Classical spins with off-diagonal terms on the simple cubic lattice, with J₁, J₂ and Γ₂

The infinite simple cubic lattice consists of the integer points (x, y, z), with metric R² = x² + y² + z². Each site has a classical unit vector S in three dimensions, and each pair of class 1 has the energy J₁ S·S′ and each pair of class 2 has the energy J₂ S·S′ − Γ₂ n_αn_β(S_αS′_β + S_βS′_α). For the separation (x, y, z) from S to S′, n is the shortest integer vector along it, and α, β are the axes on which n is not zero.

class | R² | example | pairs per site
1 | 1 | (0,0,0) to (1,0,0) | 3
2 | 2 | (0,0,0) to (1,1,0) | 6

Bound the ground-state energy per site, E₀, for (J₁, J₂, Γ₂) = (2, −1, 2), (2, 1, 1), (−6, 2, 3) and (1, 2, 1).

Decimal bounds are rounded outwards (lower ones down, upper ones up). Gaps come from the printed bounds.

The Luttinger–Tisza method relaxes |S| = 1 on every site to ⟨|S|²⟩ = 1 on average. The energy is then a quadratic form in Fourier modes, so E₀ ≥ min λ(k), where λ is the lowest eigenvalue of Λ = ½ Σ M e^(ik·r), summed over the separations r, with M the matrix of a bond S·MS′. Here k·r = ux + vy + wz. The nonzero upper entries are
Λ(x,x) = Λ(y,y) = Λ(z,z) = J₁(cos u + cos v + cos w) + 2J₂(cos u cos v + cos u cos w + cos v cos w)
Λ(x,y) = 2Γ₂ sin u sin v
Λ(x,z) = 2Γ₂ sin u sin w
Λ(y,z) = 2Γ₂ sin v sin w

Symmetric points of the zone, with some exact eigenvalues, are:
k₁ = (0°, 0°, 0°): 3J₁ + 6J₂ (×3)
k₂ = (180°, 0°, 0°): J₁ − 2J₂ (×3)
k₃ = (180°, 180°, 0°): −J₁ − 2J₂ (×3)
k₄ = (180°, 180°, 180°): 6J₂ − 3J₁ (×3)

For (2, −1, 2), the largest singular value of M is 2 in class 1 and 3 in class 2, so term by term E₀ ≥ −3·2 − 6·3 = −24.
In floating point, λ = 0, 4, 0, −12 at the symmetric points. The least found is −12, at k₄. A grid of N steps along each reciprocal period misses at most B(2π/N)²/8, where B sums bounds on Λ's second derivatives in those phases. With B = 42, the grids N = 8, 64, 8192 (refined only where needed, in interval arithmetic) each have the least λ = −12, and so prove E₀ ≥ −15.3, −12.051, −12.0001, in 0.1 s.
Collinear spins with periods (1,1,0), (1,0,1), (0,1,1), pointing along [−1,0,0] at (0,0,0); [1,0,0] at (1,0,0), have energies per site, coupling by coupling, of (−6, −6, 0) and E = −12. So −12.0001 ≤ E₀ ≤ −12. Relative to the size of the upper bound, the gaps were 100% (terms) and 0.00083% (Luttinger–Tisza, all from the grid and rounding).

For (2, 1, 1), the largest singular value of M is 2 in class 1 and 2 in class 2, so term by term E₀ ≥ −3·2 − 6·2 = −18.
Here λ = 12, 0, −4, 0 at the symmetric points. The least found is −4, at k₃. With B = 30, the grids N = 8, 64, 512 each have the least λ = −4, and so prove E₀ ≥ −6.4, −4.037, −4.0006, in 9 s.
Collinear spins with periods (1,0,0), (0,1,1), (0,1,−1), pointing along [0,1,0] at (0,0,0); [0,−1,0] at (0,1,0), have energies (−2, −2, 0) and E = −4. So −4.0006 ≤ E₀ ≤ −4. The gaps were 350% (terms) and 0.015% (Luttinger–Tisza, all from the grid and rounding).

For (−6, 2, 3), the largest singular value of M is 6 in class 1 and 5 in class 2, so term by term E₀ ≥ −3·6 − 6·5 = −48.
Here λ = −6, −10, 2, 30 at the symmetric points. The least found is −62/5, at k = (78.5°, 78.5°, 0°). With B = 78, the grids N = 8, 64, 8192 have the least λ = −12, −12.3998, −12.4000, and so prove E₀ ≥ −18.1, −12.494, −12.4001, in 2 s. The eigenvector there is linearly polarized.
Collinear spins with periods (1,0,0), (0,1,1), (0,2,−2), pointing along [0,1,1] at (0,0,0), (0,0,1); [0,−1,−1] at (0,1,0), (0,2,0), have energies (−6, 0, −6) and E = −12. So −12.4001 ≤ E₀ ≤ −12. The gaps were 300% (terms) and 3.3% (Luttinger–Tisza).

For (1, 2, 1), the largest singular value of M is 1 in class 1 and 3 in class 2, so term by term E₀ ≥ −3·1 − 6·3 = −21.
Here λ = 15, −3, −5, 9 at the symmetric points. The least found is −31/6, at k = (146.4°, 146.4°, 0°). With B = 39, the grids N = 8, 64, 8192 have the least λ = −5.0711, −5.1666, −5.16667, and so prove E₀ ≥ −8.1, −5.214, −5.1667, in 2 s. The eigenvector there is linearly polarized.
Coplanar spins, optimized in the 8-site cell with periods (1,0,0), (0,1,1), (0,4,−4) (directions not listed), have energies (−0.97338, −3.98367, −0.04456) and E ≤ −5.0016. So −5.1667 ≤ E₀ ≤ −5.0016. The gaps were 320% (terms) and 3.3% (Luttinger–Tisza).